Quantum bond vibrations in a C₁₆H₁₂⁻ skeleton with one five-membered ring, one seven-membered ring and one eight-membered ring

In a Su–Schrieffer–Heeger model without Coulomb terms, 17 π electrons in all, each of spin ½, move on 16 carbon atoms, bonded along 1–2–3–4–5–6–7–8–1, 5–11–12–13–14–15–16–10–11, 6–9–10. The one-electron matrix h has −t on each of the 18 bonds, and each t is the coordinate of its own untruncated oscillator, with the potential (t − 1)²/κ and the quantum ω. In units of an unstrained bond's hopping, κ = 0.8 and ω = 0.1. Enclose the ground energy E, counted from the free oscillators' zero-point energy.

Bounds are rounded outwards (lower ones down, upper ones up), and both terms of a bond's energy are rounded so as to lower it. The tables' gaps come from the printed numbers.

At t = 1, det(x + h) = x¹⁶ − 18x¹⁴ + 129x¹² − 2x¹¹ − 473x¹⁰ + 16x⁹ + 943x⁸ − 40x⁷ − 994x⁶ + 26x⁵ + 490x⁴ + 16x³ − 84x² − 8x + 1. The occupied Hückel levels are −2.450, −1.921, −1.641, −1.520, −1.319, −1.097, −0.580, −0.072, 0.187, the last singly, which before rounding give −21.014. A Lewis structure that doubles 1–2, 3–4, 5–11, 6–9, 7–8, 10–16, 12–13, at t = 1.8, gives E ≤ −7·2.8 = −19.6.

At any geometry the electrons' energy is at least −tr|X| + μ, with X = h − μ, and tr|X| ≤ tr(A + XA⁻¹X)/2 for every matrix A > 0. That is quadratic in the t's, so H lies above a set of softened harmonic oscillators. For μ = 0 and a diagonal A, each atom adds −A/2. A bond gains −ct², with c the mean of 1/A on its two atoms, and its ground energy is −c/(1 − κc) + (ω/2)(√(1 − κc) − 1).
A = 2.3, as in McClelland's bound, gives E ≥ −16·1.15 − 18(0.6667 + 0.0097) = −30.5752. Better, take A = 2.2 on the twelve atoms with two bonds and 2.6 on the four atoms with three bonds:
nine bonds of type 2–2: c = 5/11, 1 − κc = 7/11, energy −0.7143 − 0.0102
six bonds of type 2–3: c = 60/143, 1 − κc = 95/143, energy −0.6316 − 0.0093
three bonds of type 3–3: c = 5/13, 1 − κc = 9/13, energy −0.5556 − 0.0084
So E ≥ −(12·2.2 + 4·2.6)/2 − 9·0.7245 − 6·0.6409 − 3·0.564 = −30.4579.

From above, relaxing the bonds to t = 1 + κp, with p the bond order, moves the levels to −3.51, −2.85, −2.44, −2.27, −1.99, −1.55, −0.88, −0.26, 0.36, at an elastic cost of 5.102. From the unrounded levels, that determinant gives E ≤ −26.060, and mixing in states with one phonon and one electron–hole pair gives E ≤ −26.136 (20 ms). The tables give upper minus lower bound relative to the upper bound's gain over Hückel, here 5.122. The choice A = |X|, with μ at the Fermi level, makes the inequality exact at one geometry, but here μ lies on the half-filled level, so |X| is singular. The first two rows are worked above, and the last bound is a separate certificate with a full matrix A.
A | E ≥ | gap
a number | −30.5752 | 87%
by number of bonds | −30.4579 | 84%
optimized (20 ms) | −26.617 | 9.4%

The optimized A leaves frequencies of 0.22 to 0.83 times ω. Against the determinant it loses 0.557, 33% of that in the potential's minimum and 67% in zero-point energy, while the phonon admixture gains 0.076. Uncertified:
bonds | relaxed t | mean t in the lower bound
1–2 | 1.61 | 1.58
1–8 | 1.37 | 1.39
2–3 | 1.36 | 1.38
3–4 | 1.63 | 1.60
4–5 | 1.33 | 1.35
5–6 | 1.40 | 1.38
5–11 | 1.48 | 1.46
6–7 | 1.36 | 1.36
6–9 | 1.47 | 1.47
7–8 | 1.61 | 1.59
9–10 | 1.52 | 1.50
10–11 | 1.30 | 1.31
10–16 | 1.41 | 1.41
11–12 | 1.46 | 1.45
12–13 | 1.51 | 1.52
13–14 | 1.53 | 1.51
14–15 | 1.46 | 1.47
15–16 | 1.58 | 1.55

one change | range of relaxed t | E ≥, optimized A | E ≤ | gap
ω = 0.03 | as above | −26.340 | −26.084 | 5.0%
ω = 0.3 | as above | −27.287 | −26.259 | 20%
ω = 0.5 | as above | −27.871 | −26.360 | 28%
ω = 1 | as above | −29.161 | −26.557 | 47%
κ = 0.1 | 1.04 to 1.07 | −21.761 | −21.653 | 17%
κ = 0.2 | 1.08 to 1.14 | −22.465 | −22.292 | 14%
κ = 0.3 | 1.12 to 1.22 | −23.161 | −22.931 | 12%
κ = 1.2 | 1.44 to 2.01 | −29.415 | −28.728 | 8.9%
κ = 1.5 | 1.48 to 2.33 | −31.553 | −30.700 | 8.8%